Stability against breakup of p p μ⁺ K⁻ π⁻

Five point charges move in continuous three-dimensional space, with H = Σ pᵢ²/2mᵢ + Σᵢ<ⱼ qᵢqⱼ/rᵢⱼ and ħ = 1. Particles 1 to 5 are p, p, K⁻, π⁻, μ⁺, with charges +1, +1, −1, −1, +1 and masses 8.88, 8.88, 4.672, 1.321, 1 in muon masses, so that energies are in muonic hartree. Only Coulomb forces act, and nothing decays. E is the bottom of the spectrum, at zero total momentum, with identical particles symmetric in space. Labels such as 13 name groups of particles. Is there a bound state, and by how much?

All bounds are rounded outwards (lower ones down, upper ones up). Percentages come from the printed numbers and, except the first trial function's, are rounded down.

By the HVZ theorem the continuum starts at the lowest breakup into two fragments. A trial energy proves binding only against lower bounds on those. A fragment with no attraction counts as 0, and a pair with attraction −g/r and ν = 1/mᵢ + 1/mⱼ has −g²/(2ν). Triples are bounded below by a verified local energy (Barta) or by their pairs, and quadruples by a splitting into triples. Upper bounds come from Gaussians or from their own breakups. Rounded outwards:
13 (p K⁻), 23: g = 1, ν = 1/8.88 + 1/4.672, energy [−1.53068, −1.53067]
14 (p π⁻), 24: g = 1, ν = 1/8.88 + 1/1.321, energy [−0.57497, −0.57496]
35 (K⁻ μ⁺): g = 1, ν = 1/4.672 + 1, energy [−0.41185, −0.41184]
45 (π⁻ μ⁺): g = 1, ν = 1/1.321 + 1, energy [−0.28458, −0.28457]
123 (p p K⁻): [−1.62970, −1.61800], at least 5.7% below its pair 13
124 (p p π⁻): [−0.62927, −0.62737], at least 9.1% below its pair 14
134 (p K⁻ π⁻), 234: [−1.53324, −1.53067], not shown to be below its pair 13
135 (p K⁻ μ⁺), 235: [−1.53364, −1.53067], not shown to be below its pair 13
145 (p π⁻ μ⁺), 245: [−0.57574, −0.57496], not shown to be below its pair 14
345 (K⁻ π⁻ μ⁺): [−0.41264, −0.41184], not shown to be below its pair 35
1234 (p p K⁻ π⁻): [−2.49085, −2.20205]
1235 (p p K⁻ μ⁺): [−1.75588, −1.61800]
1245 (p p π⁻ μ⁺): [−0.73655, −0.62737]
1345 (p K⁻ π⁻ μ⁺), 2345: [−1.83847, −1.81524]

The breakups, up to symmetry, are:
fragments | their charges | energy
1234 + 5 | 0, +1 | [−2.49085, −2.20205]
145 + 23 | +1, 0 | [−2.10642, −2.10563]
135 + 24 | +1, 0 | [−2.10861, −2.10563]
123 + 45 | +1, 0 | [−1.91428, −1.90257]
1345 + 2 | 0, +1 | [−1.83847, −1.81524]
1235 + 4 | +2, −1 | [−1.75588, −1.61800]
134 + 25 | −1, +2 | [−1.53324, −1.53067]
124 + 35 | +1, 0 | [−1.04112, −1.03921]
1245 + 3 | +2, −1 | [−0.73655, −0.62737]
345 + 12 | −1, +2 | [−0.41264, −0.41184]
125 + 34 | +3, −2 | 0
The lowest is 1234 + 5.

A first trial function is exp(−Σ aᵢⱼrᵢⱼ²), with a₁₃ = a₂₃ = 1.2, a₁₄ = a₂₄ = 0.16, a₃₅ = 0.0013, a₄₅ = 6.2×10⁻⁴ and the rest zero. Its kinetic energy is (3/2)Σaν ≈ (3/2)(2 × 1.2 × 0.3267 + 2 × 0.16 × 0.8696 + 0.0013 × 1.214 + 6.2×10⁻⁴ × 1.757) ≈ 1.598. Each ⟨1/r⟩ is √(8/(πΩ)), where Ω is the pair's resistance in a network of conductances aᵢⱼ: Ω₁₂ = 1.471, Ω₁₃ = Ω₂₃ = 0.7842, Ω₁₄ = Ω₂₄ = 3.489, Ω₁₅ = Ω₂₅ = 521.7, Ω₃₄ = 3.536, Ω₃₅ = 521.2, Ω₄₅ = 522.5. The potential energy is 1.316 − 2 × 1.802 − 2 × 0.8543 + 2 × 0.06986 + 0.8486 − 0.06990 − 0.06981 ≈ −3.148. The total, about −1.550, is 38% short of −2.49085.

Sums of such Gaussians, symmetrized and with every aᵢⱼ locally optimized as a random search adds terms, under a growing cap on their widths, give in ball arithmetic the upper bounds U. Margins are relative, and rounded down.
Gaussians | U | margin below −2.49085 | below −2.20205 (no proof) | seconds
1 | −1.822 | −26.9% | −17.3% | 0.2
4 | −2.103 | −15.6% | −4.50% | 0.8
12 | −2.182 | −12.4% | −0.911% | 2.5
35 | −2.20009 | −11.7% | −0.0891% | 5.4
100 | −2.20204 | −11.6% | −4.55×10⁻⁴% | 12
300 | −2.20219 | −11.6% | 0.00635% | 52

The best U is 1.4×10⁻⁴ below the fragments' own upper bound, but two upper bounds prove nothing. Binding stays unproved until 1234 + 5 can be shown to lie above −2.20219. A separate splitting of H into triples gives E ≥ −2.8550, so the binding energy is at most 0.653.

In the last trial state (⟨1/r⟩ is rounded so as to raise the energy, and ⟨r⟩ is uncertified):
pairs | qᵢqⱼ | ⟨1/r⟩ | ⟨r⟩ | ⟨r⟩ of the pair alone
12 | +1 | 1.0892 | 1.17 | –
13, 23 | −1 | 2.1591 | 0.806 | 0.490
14, 24 | −1 | 0.99597 | 1.47 | 1.30
15, 25 | +1 | 0.0045320 | 281 | –
34 | +1 | 0.81660 | 1.63 | –
35 | −1 | 0.0045319 | 281 | 1.82
45 | −1 | 0.0045319 | 281 | 2.64